Weighted clusters for the spin-1/2 Heisenberg model on the diamond-decorated Union Jack lattice, J = (1, 0.8, 0.6, 0.4, 0.5)

Spins 1/2 sit on the infinite Union Jack lattice with every bond replaced by a bonded pair of sites, each joined to both its ends. Its 2D cell has 14 sites (A, B, C1 to C4, D1 to D8), and C1(0,1) is C1 shifted by (0,1) cells. Each cell's 30 bonds form five symmetry classes:
class 1, J₁ = 1: A–C1, A–C1(0,1), A–C2, A–C2(1,0), A–C3, A–C3(1,0), A–C4, A–C4(0,1) (making a connected net)
class 2, J₂ = 0.8: C1–C4, C2–C3 (making dimers)
class 3, J₃ = 0.6: A–D1, A–D2, A–D3, A–D4, A–D5, A–D6(1,1), A–D7(1,1), A–D8 (making eight-arm stars)
class 4, J₄ = 0.4: B–D1(0,−1), B–D2(0,−1), B–D3(−1,0), B–D4(−1,0), B–D5, B–D6, B–D7, B–D8 (making eight-arm stars)
class 5, J₅ = 0.5: D1–D2, D3–D4, D5–D8, D6–D7 (making dimers)
H = Σ J Sᵢ·Sⱼ counts each bond once, with ħ = 1. Bound the ground-state energy per site, e.

Bounds are rounded outwards (lower ones down, upper ones up), and a tiny safety margin can shift even round values. Gaps and percentages come from the printed numbers.

Let c₁, c₂, c₃, c₄, c₅ be the means of ⟨S·S⟩ over each class. Then e = (4/7)c₁ + (4/35)c₂ + (12/35)c₃ + (8/35)c₄ + (1/7)c₅. Adding angular momenta shows 8c₁ ≥ −5/2 on an eight-arm star, 8c₁ + 8c₃ ≥ −9/2 on a 16-arm star, 2c₄ + c₅ ≥ −3/4 on a triangle (D1, D2, B(0,1)), 2c₁ + c₂ ≥ −3/4 on a triangle (A, C1, C4) and 2c₃ + c₅ ≥ −3/4 on a triangle (A, D1, D2). Multiplying by 1/140, 1/28, 4/35, 4/35 and 1/35 and summing gives e ≥ −0.3715.

Any state bounds e from above. These repeat a unit along the given cell vectors, perhaps with commuting or disjoint gates on top, so that interval arithmetic can evaluate them on the infinite lattice.
optimized unit | repeated by | e ≤
14 unentangled spins | (1,0) (0,1) | −0.2214
14 spins with 30 commuting gates exp(−iθSᶻSᶻ), one a bond, in local axes | (1,0) (0,1) | −0.2618
one 16-site, one 7-site and one 5-site cluster | (1,1) (1,−1) | −0.2500
one 16-site, one 9-site and one 3-site cluster joined by three 4-site gates | (1,0) (0,2) | −0.2588

For Anderson's cluster bound, spread one cell's total couplings, 8 for c₁, 1.6 for c₂, 4.8 for c₃, 3.2 for c₄ and 2 for c₅, over the matching terms in a cluster, to make an operator W. Averaged over its symmetry copies, ⟨W⟩ = 14e in the ground state, so e ≥ λ/14 for its lowest eigenvalue λ. The weights can be tuned, and other terms added with weights that cancel over equivalent places, since neither changes that average. These are five of 32 clusters tried with tuned weights, each the best trade-off of bound and simplicity in its size range, except IV, picked as a weaker contrast:
I, a triangle with five of its 15 neighbours: A, D1, D2, B(0,1), C2, C3, C1(0,1), C4(0,1)
II, a triangle with five of its 15 neighbours and two further sites: A, D1, D2, B(0,1), D3(−1,1), D4(−1,1), C2, C3, C1(0,1), C4(0,1)
III, a class-5 bond with its two neighbours and nine further sites: D1, D2, A, B(0,1), D3, D4, B(1,0), D3(−1,1), D4(−1,1), C2, C3, C1(0,1), C4(0,1)
IV, a hexagon with seven of its 31 neighbours: A, C1, A(0,−1), D1(0,−1), B, D8, C4, D5, D2(0,−1), D7, D3(−1,0), D6, D4(−1,0)
V, a triangle with its seven neighbours and six further sites: D1, D2, B(0,1), A, D3(−1,1), D4(−1,1), D3, D4, D5(0,1), D6(0,1), D7(0,1), D8(0,1), C2, C3, C1(0,1), C4(0,1)

The table has certified lower bounds on e, with the number of free weights in brackets. The gap is from a row's best bound to the best trial state's energy, relative to that energy's magnitude, 0.2618.
cluster | sites | bonds by class | equal weights | tuned weights | added pair terms | added four-site terms | gap | seconds
I | 8 | 4+2+2+2+1 | −0.3415 | none free | none free | none free | 30% | 0.1
II | 10 | 4+2+2+4+2 | −0.3593 | −0.3217 (2) | none free | −0.3217 (5) | 23% | 0.3
III | 13 | 4+2+4+6+3 | −0.3367 | −0.3100 (5) | −0.3100 (7) | not run | 18% | 1
IV | 13 | 4+1+4+8+4 | −0.3906 | −0.3680 (2) | −0.3666 (7) | not run | 40% | 0.8
V | 16 | 4+2+4+8+5 | −0.3341 | −0.3027 (6) | −0.3019 (14) | not run | 15% | 29
On V, tuned weights close 43% of the gap from −0.3341 and added pair terms 1.1%. The 10 sites of II beat the 13 of IV by 0.0449.

Number the sites of V from 1 to 16. Each row's terms share its weight evenly.
for | terms | equal weight | mean in a ground state of that W | tuned weight
c₁ | 4–13, 4–14, 4–15, 4–16 | 8 | −0.344 | 8
c₂ | 13–14, 15–16 | 1.6 | 0.250 | 1.6
c₃ | 1–4, 2–4 | 2.4 | −0.256 | 2.73
c₃ | 4–7, 4–8 | 2.4 | −0.273 | 2.07
c₄ | 1–3, 2–3 | 0.8 | −0.450 | 1.56
c₄ | 3–5, 3–6 | 0.8 | 0.000 | 0.55
c₄ | 3–9, 3–10, 3–11, 3–12 | 1.6 | 0.000 | 1.09
c₅ | 1–2 | 0.4 | 0.250 | 1.15
c₅ | 5–6 | 0.4 | −0.750 | 0.14
c₅ | 7–8 | 0.4 | 0.250 | 0.44
c₅ | 9–12, 10–11 | 0.8 | −0.750 | 0.27
Equal weights let c₅ be −0.750 on 9–12 but 0.250 on the equivalent 7–8. Tuning gives these two terms the weights 0.14 and 0.44, and both means become −0.479 in a mixture of the tuned W's lowest states. For total Sᶻ = 1, 2, 3, 4, 5, W's lowest levels are −4.2387, −4.2387, −4.2387, −4.2367, −4.2221, and no other sector goes below the least of them. With these rounded weights, interval Cholesky factorization proves W ≥ −4.2388, so e ≥ −0.3028. The table's −0.3027 comes from a separate certificate, with the weights tuned to seven decimals.

The best lower bound is the table's entry for V with added pair terms, whose certificate isn't printed. So −0.3019 ≤ e ≤ −0.2618, which is 0.0404 to 0.0805 below the unentangled state's −0.2214.
uncertified mean | optimum of cluster V | best trial state | difference × coefficient in e
c₁ | −0.3668 | −0.2910 | 0.0433
c₂ | 0.2500 | 0.2500 | 0.0000
c₃ | −0.0628 | −0.2600 | −0.0676
c₄ | −0.1231 | −0.3094 | −0.0426
c₅ | −0.4982 | 0.2498 | 0.1069
The last column adds up to 0.0400, which differs from cluster V's gap of 0.0401 owing to rounding.

Retuning cluster III, without added terms, at other values of J₂ gives these bounds, beside some of its uncertified means:
J₂ | e ≥ | c₂
0.2 | −0.3315 | 0.25
0.4 | −0.3243 | 0.25
0.6 | −0.3172 | 0.25
1 | −0.3029 | 0.12
1.2 | −0.3103 | −0.51
1.6 | −0.3501 | −0.75